A stack of three layers of electrons and holes

Fermions with the Coulomb interaction fill parallel planes, each with density 1/(πr_s²) and a neutralizing background in that plane, with no tunnelling. In Hartree units, we bound the ground-state energy per particle, ε, for d = 4, 10 and 20.

Layer | Height z | Charge | r_s | Flavours | Principal masses
1 | 0 | −1 | 8 | 6 | 0.5
2 | d | 1 | 10 | 2 | 2, 10
3 | 2d | −1 | 8 | 2 | 2, 10

Bounds on ε are rounded outwards (lower ones down, upper ones up). Gaps and the trial's gain come from the printed numbers.

A layer with ν flavours has kinetic energy at least t = 1/(ν m r_s²), and its Fermi sea has the exchange energy −8/(3π√ν r_s), with m the masses' geometric mean and exchange reduced by the ellipse. From above, each layer is independently a sea, a polarized sea or a crystal (a polarized determinant of Gaussians on a triangular lattice). Let x be its share of the particles.

Layer | Share x | t | Exchange | Best state | Kinetic | Potential
1 | 25/66 | 0.00521 | −0.0433 | crystal | 0.03936 | −0.11459
2 | 16/66 | 0.00112 | −0.0577 | crystal | 0.00831 | −0.10277
3 | 25/66 | 0.00175 | −0.0721 | crystal | 0.01109 | −0.12662
So Σxt = 0.00291 and ε ≤ −0.0951.

From below (Onsager, Lieb–Narnhofer), smear each charge of layer i, and its background, over a ball of radius Rᵢ, and let zᵢⱼ be the layers' distances. By Newton's theorem that can only lower repulsion, and leaves attraction alone if Rᵢ + Rⱼ ≤ zᵢⱼ. The smeared energy is positive, once the self-energies 3x/(5R) are added. A sheet's potential is −2πn|z|, so unsmearing the backgrounds costs xᵢ⟨|zᵢⱼ + h − h′| − zᵢⱼ⟩/r_s,j² for each ordered pair of layers, h and h′ being heights in their balls. Within a layer that's 18xR/(35r_s²). For hollow shells 3/5 and 18/35 become 1/2 and 2/3.

d = 4 | 1 | 2 | 3
R | 2.52 | 1.48 | 2.52
R/r_s | 0.32 | 0.15 | 0.32
self-energy | 0.09019 | 0.09828 | 0.09019
own background | 0.00767 | 0.00185 | 0.00767
Opposite charges about touch for 1–2 (2.52 + 1.48 ≤ 4) and 2–3 (1.48 + 2.52 ≤ 4). No two layers' balls overlap. So ε ≥ 0.00291 − 0.27866 − 0.01719, which certifies −0.2930.

d = 10 | 1 | 2 | 3
R | 5.8 | 4.2 | 5.8
R/r_s | 0.73 | 0.42 | 0.73
self-energy | 0.03918 | 0.03463 | 0.03918
own background | 0.01765 | 0.00524 | 0.01765
Opposite charges about touch for 1–2 (5.8 + 4.2 ≤ 10) and 2–3 (4.2 + 5.8 ≤ 10). No two layers' balls overlap. So ε ≥ 0.00291 − 0.11299 − 0.04054, which certifies −0.1507.

d = 20 | 1 | 2 | 3
R | 8.6 | 10.8 | 8.6
R/r_s | 1.1 | 1.1 | 1.1
self-energy | 0.02643 | 0.01347 | 0.02643
own background | 0.02618 | 0.01346 | 0.02618
Opposite charges about touch for 1–2 (8.6 + 10.8 ≤ 20) and 2–3 (10.8 + 8.6 ≤ 20). No two layers' balls overlap. So ε ≥ 0.00291 − 0.06633 − 0.06582, which certifies −0.1293.

ε ≥ | d = 4 | d = 10 | d = 20
equal shells | −0.2662 (R = 2) | −0.1447 (R = 5) | −0.1350 (R = 7.3)
unequal shells | −0.2516 | −0.1436 | −0.1345
unequal balls | −0.2930 | −0.1507 | −0.1293
best gap/0.0980, the trial's gain over Σxt | 160% | 49% | 35%